Weighted Anderson clusters for the spin-(2, ½) Heisenberg dimerized J₁–J₂ chain

Each cell n ∈ ℤ has spins aₙ and bₙ of lengths 2 and ½ (ħ = 1), and

H = Σₙ [aₙ·bₙ + 1.5 bₙ·aₙ₊₁ + 0.25 (aₙ·aₙ₊₁ + bₙ·bₙ₊₁)].

Bound the ground-state energy per cell, e, by sharing each coupling among its copies in a finite cluster, equally and then optimally.

Gaps come from the printed, rounded bounds.

If the translates of K add up to H, then e is at least K's lowest level. All bounds are verified and rounded outwards. On the consecutive sites b₁, a₂, b₂, a₃ (written b₁…a₃), equal shares give

K = a₂·b₂ + (3/4) (b₁·a₂ + b₂·a₃) + (1/4) (a₂·a₃ + b₁·b₂).

For total spin 1, with b₁ + a₂ and b₁ + a₂ + b₂ of lengths (3/2, 1), (3/2, 2), (5/2, 2) or (5/2, 3), the matrix is [[−25/8, 27/80, 3√6/40, 0], [27/80, −93/40, 13√6/120, √21/30], [3√6/40, 13√6/120, −307/240, 11√14/120], [0, √21/30, 11√14/120, −25/48]]. The lowest sectors of K begin at −(33 + 2√33)/16 ≈ −2.781 for total spin 0 (2 multiplets), −3.2535 for 1 (4), −2.955 for 2 (4) and −2.367 for 3 (4). So e ≥ −3.254.

The lowest multiplet has ⟨b₁·a₂⟩ = −1.49 and ⟨b₂·a₃⟩ = 0.06. To first order, moving part of a positive coupling to a copy with a higher mean raises the level. Optimizing and rounding gives

K = a₂·b₂ + 1.5 b₂·a₃ + 0.25 a₂·a₃ + 0.25 b₁·b₂.

For total spin 2, with b₁ + a₂ and b₁ + a₂ + b₂ of lengths (3/2, 1), (3/2, 2), (5/2, 2) or (5/2, 3), the matrix is [[−23/16, 3√21/10, 3√14/40, 0], [3√21/10, −15/16, √6/8, √6/10], [3√14/40, √6/8, −23/16, 13/10], [0, √6/10, 13/10, −23/16]]. The lowest sectors of K begin at −(33 + 2√33)/16 ≈ −2.781 for total spin 0, −2.812 for 1, −2.8141 for 2 and −2.627 for 3. So e ≥ −2.815. This cluster's −2.792 in the table below uses the shares before rounding.

Matrix-product states of bond dimension χ give e ≤ −2.603 (χ = 2), −2.671 (χ = 4), −2.697 (χ = 8), −2.701 (χ = 16) and −2.702 (χ = 32 to 48). For 7 of the 11 clusters tried, picked by their results, the table has the lower bound with equal shares, that level's total spin, and the bound with optimized shares. A gap is the distance to −2.702 as a fraction of |e| ≈ 2.702.

cluster | spins | states | equal shares | total spin | gap | optimized | gap | time
b₁…a₃ | 4 | 100 | −3.254 | 1 | 20% | −2.792 | 3.3% | 0.04 s
a₁…a₃ | 5 | 500 | −2.753 | 1 | 1.9% | −2.741 | 1.4% | 0.1 s
b₁…a₄ | 6 | 1000 | −2.934 | ½ | 8.6% | −2.740 | 1.4% | 0.2 s
b₁…b₄ | 7 | 2000 | −3.364 | 1 | 25% | −2.739 | 1.4% | 0.4 s
a₁…a₄ | 7 | 5000 | −2.737 | 3/2 | 1.3% | −2.721 | 0.70% | 0.5 s
b₁…a₅ | 8 | 10000 | −2.827 | 1 | 4.6% | −2.720 | 0.67% | 1 s
b₁…b₅ | 9 | 20000 | −3.203 | ½ | 19% | −2.720 | 0.67% | 3 s

So −2.720 ≤ e ≤ −2.702. The lower bound comes from the row b₁…a₅, by a separate certificate that is not printed. The cluster b₁…b₄, which cuts a₁·b₁, a₁·a₂, b₀·b₁ on the left and b₄·a₅, a₄·a₅, b₄·b₅ on the right, leaves an optimized gap of 0.037, which is 1.9 times the 0.019 of a₁…a₄, which cuts b₀·a₁, a₀·a₁, b₀·b₁ on the left and a₄·b₄, a₄·a₅, b₃·b₄ on the right. On b₁…b₄ optimizing gains 0.625. With the rest kept equal, reweighting aₙ·bₙ alone recovers 70% of the unrounded gain; bₙ·aₙ₊₁ alone, 1%; aₙ·aₙ₊₁ and bₙ·bₙ₊₁ alone, 24% (separate gains need not add up).

On b₁…a₅, the rounded shares below, listed from left to right, prove e ≥ −2.728. This cluster's −2.720 in the table above uses the shares before rounding. At the optimum, some state of the lowest level gives all copies of a term one mean. The means are uncertified.

term | copies' means at equal shares | new shares | common mean at the optimum | trial state
aₙ·bₙ | −0.59, −0.49, −0.13 | 0.22, 0.46, 0.32 | 0.268 | 0.290
bₙ·aₙ₊₁ | −1.50, −0.84, −1.03, −1.18 | 0, 0.38, 0.67, 0.45 | −1.384 | −1.402
aₙ·aₙ₊₁ | −3.01, −2.32, −3.27 | 0.06, 0.11, 0.08 | −3.616 | −3.525
bₙ·bₙ₊₁ | 0.10, −0.07, −0.02 | 0.03, 0.15, 0.07 | −0.033 | −0.035

Periodic rings have the uncertified energies per cell −2.7045 for 3 cells (inside [−2.720, −2.702]) and −2.7030 for 4 (inside).

With coupling J on aₙ·aₙ₊₁ and bₙ·bₙ₊₁, the cluster b₁…a₃ has these rounded best shares. The upper bounds use χ ≤ 16.

J | equal-share bound | shares of bₙ·aₙ₊₁ | e ≥ | e ≤
0.125 | −2.869 | 0.02, 1.48 | −2.6338 | −2.6268
0.375 | −3.750 | 0.5, 1 | −3.443 | −3.175
0.5 | −4.282 | 0, 1.5 | −4.125 | −3.684
0.75 | −5.5625 | 0.75, 0.75 | −5.5625 | −4.772